Bottom of the lowest band, from local energies, in a body-centred tetragonal lattice with space group I4₁cd

A particle in the infinite continuum has H = −∇² + V, where

V = −0.8 C₁ + 0.2 C₂
C₁ = cos x cos y cos 2z
C₂ = sin 2x sin y cos z − sin x sin 2y sin z

The coordinates are the phases bᵢ·r of the conventional cell's reciprocal basis, so ∇² = ∂x² + ∂y² + 0.25∂z², with energies in units of ħ²b₁²/2m. Reciprocal vectors G = (h, j, l) have integer entries with h + j + l even, and |G|² = h² + j² + 0.25l². Bound the least energy E₀, which is measured from V's mean.

Bounds and percentage ranges are rounded outwards (lower limits down, upper ones up). Percentages come from the printed numbers.

Term by term V ≥ −(0.8×1 + 0.2×2) = −1.2, and subdividing the cell proves V ≥ v = −0.801. To improve on E₀ ≥ −0.801, write H = (∇ + ∇S)†·(∇ + ∇S) + ε, with S real and periodic. Here ε = V + ∇²S − |∇S|² is the local energy of exp(−S). The first term is nonnegative and annihilates exp(−S), so min ε ≤ E₀ ≤ max ε (Barta).

Build S from C₁ and C₂. Each symmetrized wave C below has −∇²C = tC, so its coefficient in ∇Cᵢ·∇Cⱼ is that in CᵢCⱼ times (tᵢ + tⱼ − t)/2.

wave | t | size at most
C₁ | 3 | 1
C₂ | 5.25 | 2
C₃ = cos x cos y sin 2z | 3 | 1
C₄ = cos 2x + cos 2y | 4 | 2
C₅ = cos 4z | 4 | 1
C₆ = cos 2x cos 2z − cos 2y cos 2z | 5 | 2
C₇ = sin 2x sin y sin z + sin x sin 2y cos z | 5.25 | 2
C₈ = sin 2x sin y sin 3z − sin x sin 2y cos 3z | 7.25 | 2
C₉ = cos 2x cos 2y | 8 | 1
C₁₀ = cos 2x cos 4z + cos 2y cos 4z | 8 | 2
C₁₁ = cos 3x cos y sin 2z + cos x cos 3y sin 2z | 11 | 2
C₁₂ = cos 2x cos 2y cos 4z | 12 | 1
C₁₃ = sin 3x sin 2y cos z + sin 2x sin 3y sin z | 13.25 | 2
C₁₄ = sin 3x sin 2y cos 3z − sin 2x sin 3y sin 3z | 15.25 | 2
C₁₅ = cos 4x + cos 4y | 16 | 2
C₁₆ = cos 4x cos 2z − cos 4y cos 2z | 17 | 2
C₁₇ = cos 3x cos 3y sin 2z | 19 | 1
C₁₈ = cos 4x cos 2y + cos 2x cos 4y | 20 | 2
C₁₉ = cos 4x cos 2y cos 2z − cos 2x cos 4y cos 2z | 21 | 2

C₁² = 1/8 + (1/8) C₄ + (1/8) C₅ + (1/8) C₉ + (1/8) C₁₀ + (1/8) C₁₂, so |∇C₁|² = 3/8 + (1/8) C₄ + (1/8) C₅ − (1/8) C₉ − (1/8) C₁₀ − (3/8) C₁₂
C₁C₂ = (1/8) C₇ − (1/8) C₈ + (1/8) C₁₃ + (1/8) C₁₄, so ∇C₁·∇C₂ = (3/16) C₇ − (1/16) C₈ − (5/16) C₁₃ − (7/16) C₁₄
C₂² = 1/4 − (1/4) C₃ − (1/8) C₄ + (1/8) C₆ + (1/4) C₁₁ − (1/8) C₁₅ − (1/8) C₁₆ − (1/4) C₁₇ + (1/8) C₁₈ + (1/8) C₁₉, so |∇C₂|² = 21/16 − (15/16) C₃ − (13/32) C₄ + (11/32) C₆ − (1/16) C₁₁ + (11/32) C₁₅ + (13/32) C₁₆ + (17/16) C₁₇ − (19/32) C₁₈ − (21/32) C₁₉

For S = s₁C₁ + s₂C₂, ε has mean −0.375 s₁² − 1.3125 s₂², and its terms include C₁ times −0.8 − 3 s₁ and C₂ times 0.2 − 5.25 s₂.

The coefficients −4/15 and 4/105 would make ∇²S cancel V. Tuned for a term-by-term estimate, S = −0.27 C₁ + 0.038 C₂ gives
ε = −0.02923275 + 0.01 C₁ + 0.0005 C₂ + 0.00135375 C₃ − 0.008525875 C₄ − 0.0091125 C₅ − 0.000496375 C₆ + 0.0038475 C₇ − 0.0012825 C₈ + 0.0091125 C₉ + 0.0091125 C₁₀ + 0.00009025 C₁₁ + 0.0273375 C₁₂ − 0.0064125 C₁₃ − 0.0089775 C₁₄ − 0.000496375 C₁₅ − 0.000586625 C₁₆ − 0.00153425 C₁₇ + 0.000857375 C₁₈ + 0.000947625 C₁₉.
The waves add up to at most 0.14272 in size, so E₀ ≥ −0.1720.

Tuned for the true minimum, S = −0.26 C₁ + 0.037 C₂ gives
ε = −0.0271468125 − 0.02 C₁ + 0.00575 C₂ + 0.0012834375 C₃ − 0.00789384375 C₄ − 0.00845 C₅ − 0.00047059375 C₆ + 0.0036075 C₇ − 0.0012025 C₈ + 0.00845 C₉ + 0.00845 C₁₀ + 0.0000855625 C₁₁ + 0.02535 C₁₂ − 0.0060125 C₁₃ − 0.0084175 C₁₄ − 0.00047059375 C₁₅ − 0.00055615625 C₁₆ − 0.0014545625 C₁₇ + 0.00081284375 C₁₈ + 0.00089840625 C₁₉.
At (0, π/2, 0), ε ≈ −0.0731, and subdivision proves −0.0746 ≤ ε ≤ 0.021 everywhere.

Since min ε is concave in S, it can be maximized numerically, and then proved by subdivision. The listed waves join S in order of their terms' sizes in the last ε above. The shortfall is measured from the upper end of −0.02865 ≤ E₀ ≤ −0.02864, which Ritz's method and a Schur complement give in 477 fully symmetric functions (the ground state is positive, so it has that symmetry).

waves in S | rounded coefficients of C₁, C₂ | E₀ ≥ | relative shortfall | time
C₁ and C₂ | −0.26, 0.037 | −0.0746 | 160% | 0.2 s
+ C₁₀, C₁₂ | −0.26, 0.037 | −0.0537 | 88% | 0.4 s
+ C₄, C₁₃, C₁₄ | −0.27, 0.038 | −0.0422 | 47% | 3.1 s
+ C₅, C₇, C₈, C₉, C₁₉ | −0.27, 0.038 | −0.0332 | 16% | 0.8 s
+ C₃, C₆, C₁₁, C₁₅, C₁₆, C₁₇, C₁₈ | −0.27, 0.038 | −0.0310 | 8.2% | 0.8 s
+ 19 more from the previous row's ε | −0.27, 0.038 | −0.0298 | 4.1% | 1.5 s

The dual of the first row minimizes the energy over densities subject only to the uncertainty relation ⟨−∇²⟩ ≥ (9/4) ⟨C₁⟩²/⟨3/8 + (1/8) C₄ + (1/8) C₅ − (1/8) C₉ − (1/8) C₁₀ − (3/8) C₁₂⟩ and those for other mixtures of C₁ and C₂. These means are uncertified:

mean of | relaxed density | ground state
C₁ | 0.17 | 0.07
C₂ | −0.054 | −0.019
−∇² | 0.070 | 0.029

Second-order perturbation theory gives −0.8²×(1/8)/3 − 0.2²×(1/4)/5.25 ≈ −0.0285714, which is provably too high, by 0.23% to 0.28% of |E₀|.